Lower bounds from spin-reflection positivity for an acyclic C₁₀H₁₂ hydrocarbon in the Hubbard model

The molecule is C₁₀H₁₂, with the SMILES C=CC=CC=C(C=C)C=C. Its 10 carbons, numbered in that order, have one π orbital each, and the nine bonds are 1–2–…–8, 9–10 and 6–9. The Hamiltonian is H = −t Σ hᵢⱼ + U Σ nᵢ↑nᵢ↓, where hᵢⱼ = Σσ (c†ᵢσ cⱼσ + h.c.) hops along a bond. Here t = 1 and U = 3, so energies are in units of t.

E(M) is the lowest energy of this finite lattice model with 10 π electrons and Sᶻ = M, that is, with total spin at least M. We certify these energies and the spin gap.

Bounds are rounded outwards (lower ones down, upper ones up), unless marked ≈. Differences and percentages come from the printed numbers, and errors marked < are rounded up.

Atoms 1, 3, 5, 7 and 9 form one sublattice, against five in the other, and we start from half the difference, M = 0. Exchange particles and holes for the down spins, with a sign on one sublattice. A state becomes a 252×252 matrix W, indexed by the occupations a of five up electrons and b of five down holes. H acts as L(W) = TW + WT + D∘W, where T is the spinless hopping, ∘ multiplies entries, and D(a, b) = 15 − 3a·b. The cross term is minus a Gram matrix.

Replacing a Hermitian W by |W| can't raise that term and changes no other, so some lowest state has W₀ ⪰ 0 (Lieb). If W ≻ 0 and L(W) ⪰ eW, then E(0) tr(W₀W) = tr(W₀L(W)) ≥ e tr(W₀W). This matrix form of Barta's bound needs only 252×252 factorizations for 63,504 amplitudes. The Hückel levels are ±2.049, ±1.647, ±1 (twice) and ±0.296. W = 1 has L(W) = 2T, so the lowest five give e ≈ 2×(−5.992) = −11.984. The best determinant found gives −5.36358 and a converged Lanczos vector −6.44325. Errors below are measured from the latter, as shares of the correlation energy between the two, 1.07967.

The matrix exp(−βT) is a projected spin-density-wave state, and multiplying its entries by exp(−gD), a Gutzwiller factor, keeps it positive. With tr W² = 1 and δ = 10⁻⁷ added to the diagonal, the largest e and the Rayleigh quotient bracket E(0) (a dash is below −100):

β | g = 0 | g = 0.05 | g = 0.1 | g = 0.2 | g = 0.3
0.3 | [−8.3, −4.3] | [−8.7, −3.9] | [−9.0, −3.5] | [−9.6, −2.8] | [−10.2, −2.1]
0.5 | [−8.5, −5.3] | [−7.44, −5.2] | [−7.9, −4.9] | [−8.6, −4.1] | [−9.3, −3.3]
0.7 | [−30, −5.68] | [−10.6, −5.75] | [−7.11, −5.65] | [−7.9, −5.0] | [−8.7, −4.2]
1.5 | [–, −5.1] | [−45, −5.75] | [−19, −6.13] | [−7.23, −6.27] | [−7.7, −5.75]
3 | [–, −4.6] | [−66, −5.3] | [−30, −5.89] | [−15.5, −6.29] | [−12.6, −5.99]
10 | [–, −4.4] | [−99, −5.2] | [−82, −5.76] | [–, −6.19] | [–, −5.93]

The best lower bound here, at β = 0.7 and g = 0.1, errs by 62%, and the best upper bound, at β = 3 and g = 0.2, by 14%. The latter state's own lower bound is worse than that of W = 1. Lanczos vectors grown from W = 1 needn't be positive, so δ is tuned for their lower bounds.

steps | least eigenvalue of W | δ | E(0) ≥ | error | E(0) ≤ | error
4 | −0.03 | 0.1 | −8.23 | 165% | −5.366 | 100%
8 | −0.01 | 0.1 | −7.70 | 116% | −6.331 | 10%
12 | −0.005 | 0.03 | −8.41 | 182% | −6.4358 | 0.69%
16 | −4×10⁻⁴ | 0.003 | −6.88 | 40% | −6.44262 | 0.058%
24 | −2×10⁻⁷ | 10⁻⁴ | −6.57 | 12% | −6.44325 | <0.0010%

After 68 Lanczos steps, W's eigenvalues begin 0.771, 0.359, 0.242, 0.234 and 0.184. With δ = 10⁻⁹ it proves −6.44326 ≤ E(0) ≤ −6.44325, in 0.4 s. Other sectors go the same way.

M | size of W | free electrons | E(M) ≥ | E(M) ≤ | E(M) − E(M − 1)
0 | 252 | −11.984 | −6.4433 | −6.4432 | –
1 | 210 | −11.392 | −6.1159 | −6.1158 | [0.3273, 0.3275]
2 | 120 | −9.392 | −5.0778 | −5.0777 | [1.0380, 1.0382]
3 | 45 | −7.392 | −3.9802 | −3.9801 | [1.0975, 1.0977]
4 | 10 | −4.098 | −2.2167 | −2.2166 | [1.7634, 1.7636]
5 | 1 | 0.000 | 0.0000 | 0.0000 | [2.2166, 2.2167]

So the ground state is a singlet, and the lowest state of higher spin is 0.3273 to 0.3275 above it, against 0.592 for free electrons.